A one-dimensional cluster A₃B₃ with contact forces

The real line holds three bosons A of mass 2 and three bosons B of mass 1. H = Σpᵢ²/2mᵢ + Σgᵢⱼδ(xᵢ − xⱼ) over 15 pairs (ħ = 1), where g(AA) = −2, g(AB) = −1 and g(BB) = 1. Is A₃B₃ stable, and where is the bottom E of its spectrum?

Decimal bounds, including those on the margin of stability, are rounded outwards (lower ones down, upper ones up). Percentages come from the printed bounds.

A pair of reduced mass μ has the cusp exp(−κ|x|), with κ = −μg: κ(AA) = 2 × 1 = 2, κ(AB) = 1 × 2/3 = 2/3 and κ(BB) = −1 × 1/2 = −1/2. So A₂ is bound at −½ × 2 × 2 = −2 and AB is bound at −½ × 2/3 × 1 = −1/3.

Hall–Post: the internal kinetic energy is the sum of the pairs' relative ones with weights (mᵢ + mⱼ)/9, and each weight divides that pair's energy. Dropping the BB repulsion leaves E ≥ −3 × 2/(4/9) − 9 × (1/3)/(1/3) = −45/2 = −22.5000.

Barta: E is at least the least Hψ/ψ of any positive ψ. The product ψ of the 15 cusps cancels every δ, and decays in each gap at the rate a = Σκ of the pairs spanning it. With vᵢ = −∂ᵢ ln ψ/mᵢ, the ten orderings up to reflection have
ordering | a | v | Hψ/ψ = −Σ½mv² | probability, rounded to sum to 1
AAABBB | 6, 8, 6, 3, 1 | −3, −1, 1, 3, 2, 1 | −18 | 0.0566
AABABB | 6, 8, 19/3, 3, 1 | −3, −1, 5/3, 5/3, 2, 1 | −50/3 | 0.0536
AABBAB | 6, 8, 19/3, 17/3, 1 | −3, −1, 5/3, 2/3, 7/3, 1 | −158/9 | 0.0284
AABBBA | 6, 8, 19/3, 17/3, 6 | −3, −1, 5/3, 2/3, −1/3, 3 | −62/3 | 0.0047
ABAABB | 6, 17/3, 19/3, 3, 1 | −3, 1/3, −1/3, 5/3, 2, 1 | −130/9 | 0.0757
ABABAB | 6, 17/3, 19/3, 17/3, 1 | −3, 1/3, −1/3, 2/3, 7/3, 1 | −46/3 | 0.0400
ABABBA | 6, 17/3, 19/3, 17/3, 6 | −3, 1/3, −1/3, 2/3, −1/3, 3 | −166/9 | 0.0067
ABBAAB | 6, 17/3, 19/3, 17/3, 1 | −3, 1/3, −2/3, 1/3, 7/3, 1 | −46/3 | 0.0400
BAAABB | 1, 17/3, 19/3, 3, 1 | −1, −7/3, −1/3, 5/3, 2, 1 | −34/3 | 0.4540
BAABAB | 1, 17/3, 19/3, 17/3, 1 | −1, −7/3, −1/3, 2/3, 7/3, 1 | −110/9 | 0.2403
The least value, in AABBBA, proves E ≥ −62/3 ≥ −20.6667. The probabilities go as 1/Πa, and averaging with their unrounded values gives E ≤ −13.0338.

The v need not be a gradient. Squaring ∂ᵢ + mᵢvᵢ proves E ≥ −max Σ½mv² whenever the separation speeds of two neighbours, before and after their exchange, add up to at least −2g: 4 for AA, 2 for AB and −2 for BB. The optimum rounds to this, with v reversed and negated in mirror images.
ordering | v | Σ½mv²
AAABBB | −2.72, −0.72, 1.28, 2.44, 1.44, 0.44 | 13.6656
AABABB | −2.76, −0.76, 0.87, 1.71, 1.87, 0.87 | 13.62465
AABBAB | −2.71, −0.71, 1.2, 0.2, 2.04, 1.34 | 13.6476
AABBBA | −2.57, −0.57, 1.58, 0.58, −0.42, 2.28 | 13.6328
ABAABB | −2.78, −0.6, −0.23, 1.77, 2.02, 1.02 | 13.6546
ABABAB | −2.74, −0.33, −0.24, 0.44, 2.19, 1.5 | 13.63755
ABABBA | −2.64, −0.03, −0.18, 0.82, −0.18, 2.51 | 13.65495
ABBAAB | −2.61, −0.11, −1.11, 0.21, 2.21, 1.6 | 13.6424
BAAABB | −2.06, −2.24, −0.24, 1.76, 2.27, 1.27 | 13.6775
BAABAB | −1.85, −2.26, −0.26, 0.74, 2.23, 1.73 | 13.6296
In BAAABB, for instance, BA has −0.18 + 2.18 = 2 with ABAABB, AA has 2 × 2 = 4, AB has 0.51 + 1.49 = 2 with BAABAB and BB has 2 × (−1) = −2. Hence E ≥ −13.6775.

For an upper bound, let the rate in a gap depend freely on the two groups that it separates: a = 5.7 for A–A₂B₃, 1.5 for B–A₃B₂, 7.6 for A₂–AB₃, 6 for AB–A₂B₂, 3.4 for B₂–A₃B, 5.6 for A₃–B₃ and 6.7 for A₂B–AB₂.
ordering | probability, rounded to sum to 1 | v | Σ½mv² | contacts Σga
AAABBB | 0.0897 | −2.85, −0.95, 1, 2.2, 1.9, 1.5 | 15.38 | −11.4 − 15.2 − 5.6 + 3.4 + 1.5 = −27.3
AABABB | 0.0749 | −2.85, −0.95, 0.9, 1.65, 1.9, 1.5 | 15.08 | −11.4 − 7.6 − 6.7 − 3.4 + 1.5 = −27.6
AABBAB | 0.0425 | −2.85, −0.95, 0.9, 0.7, 2.25, 1.5 | 15.86 | −11.4 − 7.6 + 6.7 − 6 − 1.5 = −19.8
AABBBA | 0.0112 | −2.85, −0.95, 0.9, 0.7, 0.3, 2.85 | 17.84 | −11.4 − 7.6 + 6.7 + 6 − 5.7 = −12
ABAABB | 0.0949 | −2.85, −0.3, −0.35, 1.65, 1.9, 1.5 | 13.94 | −5.7 − 6 − 13.4 − 3.4 + 1.5 = −27
ABABAB | 0.0538 | −2.85, −0.3, −0.35, 0.7, 2.25, 1.5 | 14.72 | −5.7 − 6 − 6.7 − 6 − 1.5 = −25.9
ABABBA | 0.0141 | −2.85, −0.3, −0.35, 0.7, 0.3, 2.85 | 16.70 | −5.7 − 6 − 6.7 + 6 − 5.7 = −18.1
ABBAAB | 0.0538 | −2.85, −0.3, −0.7, 0.35, 2.25, 1.5 | 14.72 | −5.7 + 6 − 6.7 − 12 − 1.5 = −19.9
BAAABB | 0.3607 | −1.5, −2.25, −0.35, 1.65, 1.9, 1.5 | 11.96 | −1.5 − 12 − 13.4 − 3.4 + 1.5 = −28.8
BAABAB | 0.2044 | −1.5, −2.25, −0.35, 0.7, 2.25, 1.5 | 12.74 | −1.5 − 12 − 6.7 − 6 − 1.5 = −27.7
The unrounded entries give E ≤ −13.3787, and sums of 3, 8 and 24 such functions, which lack in–out correlation between identical particles, give −13.3908, −13.4107 and −13.4183 (0.70 s).

Against E ≤ −13.4183, relative gaps are 68% for Hall–Post, 54% for Barta and 1.8% for the unrounded v, whose bound is −13.6535 (20 ms). Dropping the BB repulsion lowers that to −15.992. Uncertified, the optimum's multipliers (and the trial state) give probability 0.296 (0.351) to BAAABB, 0.169 (0.204) to BAABAB and 0.110 (0.095) to ABAABB, the trial state's three likeliest orderings, while ⟨δ⟩ is 2.90 (2.89) for AA, 1.28 (1.28) for AB and 0.56 (0.67) for BB.

The same bound on the fragments gives thresholds of at least −12.4424 for B + A₃B₂, at least −10.6093 for B₂ + A₃B, −8 for A₃ + B₃, at least −4.3851 for A + A₂B₃, at least −4.2755 for AB + A₂B₂, at least −3.7393 for A₂B + AB₂ and at least −2.6572 for A₂ + AB₃. So A₃B₃ is stable, by at least 0.9759, or about 7.3% of |E|.